Casimir inequalities for a spin-(½, 1, ½) Heisenberg strip with three sites, one triangle and one square per cell

Each cell n ∈ ℤ has spins aₙ, bₙ and cₙ of lengths ½, 1 and ½ (ħ = 1), and

H = Σₙ [2 (aₙ·bₙ + aₙ·aₙ₊₁) − aₙ·cₙ − cₙ·aₙ₊₁ − bₙ·bₙ₊₁].

Bound the ground-state energy per cell, e, in exact rationals by adding angular momenta.

Bounds and percentage ranges are rounded outwards (lower ends down, upper ends up), but a fraction's decimal after ≈ is rounded to the nearest. The gap and percentages come from the printed bounds.

Averaged over n, let x = ⟨aₙ·bₙ⟩, y = ⟨aₙ·cₙ + cₙ·aₙ₊₁⟩/2, z = ⟨aₙ·aₙ₊₁⟩ and u = ⟨bₙ·bₙ₊₁⟩, so that e = 2x − 2y + 2z − u. A block here is two groups of spins, with one coupling inside each and one between them. The pairs in a group of total length A add up to [A(A + 1) − Σs(s + 1)]/2, and groups of lengths A ≥ B have a scalar product in [−B(A + 1), AB]. A block's lowest level, averaged over its images under the lattice's symmetries, is a linear inequality on the means, and a linear program combines these.

Single bonds give x ≥ −1, y ≤ 1/4, z ≥ −3/4 and u ≤ 1, so e ≥ −2 − 1/2 − 3/2 − 1 = −5.

Blocks of three spins:
- a₁·(b₁ + a₂) ≥ −½×(3/2 + 1), so x + z ≥ −5/4 (the last optimum had −7/4).
- With a₁ + a₂ of length 0 or 1, −2 c₁·(a₁ + a₂) + a₁·a₂ is at least 0 − 3/4 = −3/4 or −1 + 1/4 = −3/4, so −4y + z ≥ −3/4 (was −7/4).
Then e = (1/2)x + (3/2)(x + z) + (1/2)(−4y + z) − u ≥ −1/2 − 15/8 − 3/8 − 1 = −15/4 = −3.75. An optimal point is x = −1, y = 1/8, z = −1/4, u = 1. Such blocks of four, five or six gain nothing in x, y, z and u alone.

Bring in the uncoupled p = ⟨aₙ·bₙ₊₁ + bₙ·aₙ₊₁⟩/2, which must cancel in the end:
- With a₁ + a₂ of length 0 or 1, (a₁ + a₂)·(b₁ + b₂) + 3 a₁·a₂ is at least 0 − 9/4 = −9/4 or −3 + 3/4 = −9/4, so 2x + 3z + 2p ≥ −9/4.
- With a₂ + b₂ of length ½ or 3/2, −3 b₁·(a₂ + b₂) + 2 a₂·b₂ is at least −3/2 − 2 = −7/2 or −9/2 + 1 = −7/2, so 2x − 3u − 3p ≥ −7/2.
Then e = (1/3)x + (1/2)(2x + 3z + 2p) + (1/3)(2x − 3u − 3p) + (1/2)(−4y + z) ≥ −1/3 − 9/8 − 7/6 − 3/8 = −3. An optimal point is x = −1, y = 1/4, z = 1/4, u = 1, p = −1/2.

All two-group blocks of up to six among seven consecutive spins (ordered a₁, b₁, c₁, a₂, …), with 13 unknowns, stay at −3. The uncoupled p was picked with hindsight, by trying subsets of the means in this program's certificate.

From above, take products of blocks in which two groups at full length are coupled to their least total spin. The projection theorem gives the moments, and a bond between blocks has their product. Periods of 1, 2 and 3 cells were searched.
- Single spins, repeated every cell: point a₁, c₁ up and b₁ down. Then x = −1/2, y = 1/4, z = 1/4 and u = 1, so e ≤ −2.
- Pairs, repeated every cell: couple b₁ with a₁ to total spin ½, pointing up, so that ⟨a₁·b₁⟩ = −1, ⟨bᶻ₁⟩ = 2/3 and ⟨aᶻ₁⟩ = −1/6; point c₁ down. Then x = −1, y = 1/12, z = 1/36 and u = 4/9, so e ≤ −23/9 ≈ −2.5556.
- Up to five spins: nothing lower was found.

Numerically, weighted clusters of 11 spins certify e ≥ −2.814 (1 s for the best cluster tried), and a matrix-product state of bond dimension 32 certifies e ≤ −2.777 (0.8 s). The gap between the rational bounds −3 and −23/9 is 0.444, about 16% of |e| ≈ 2.777. By the numerical bounds, the rational lower bound's own error is 41 to 51% of that gap.

The matrix-product state has x = −0.964, y = 0.192, z = 0.094, u = 0.654 and p = −0.268 (uncertified). Its excess over −3 is the sum of each inequality's slack times its multiplier:

inequality | slack | multiplier | product
x ≥ −1 | 0.036 | 1/3 | 0.012
2x + 3z + 2p ≥ −9/4 | 0.068 | 1/2 | 0.034
2x − 3u − 3p ≥ −7/2 | 0.414 | 1/3 | 0.138
−4y + z ≥ −3/4 | 0.076 | 1/2 | 0.038

These products, from the rounded means, add up to 0.222.

With coupling J on the y and u bonds, e = 2x + 2Jy + 2z + Ju. Leaving out the uncoupled pairs, the inequalities above give:

J | optimal x, y, z, u | e ≥
−8 to −4 | −1, 1/4, 1/4, 1 | −3/2 + (3/2)J
−4 to 0 | −1, 1/8, −1/4, 1 | −5/2 + (5/4)J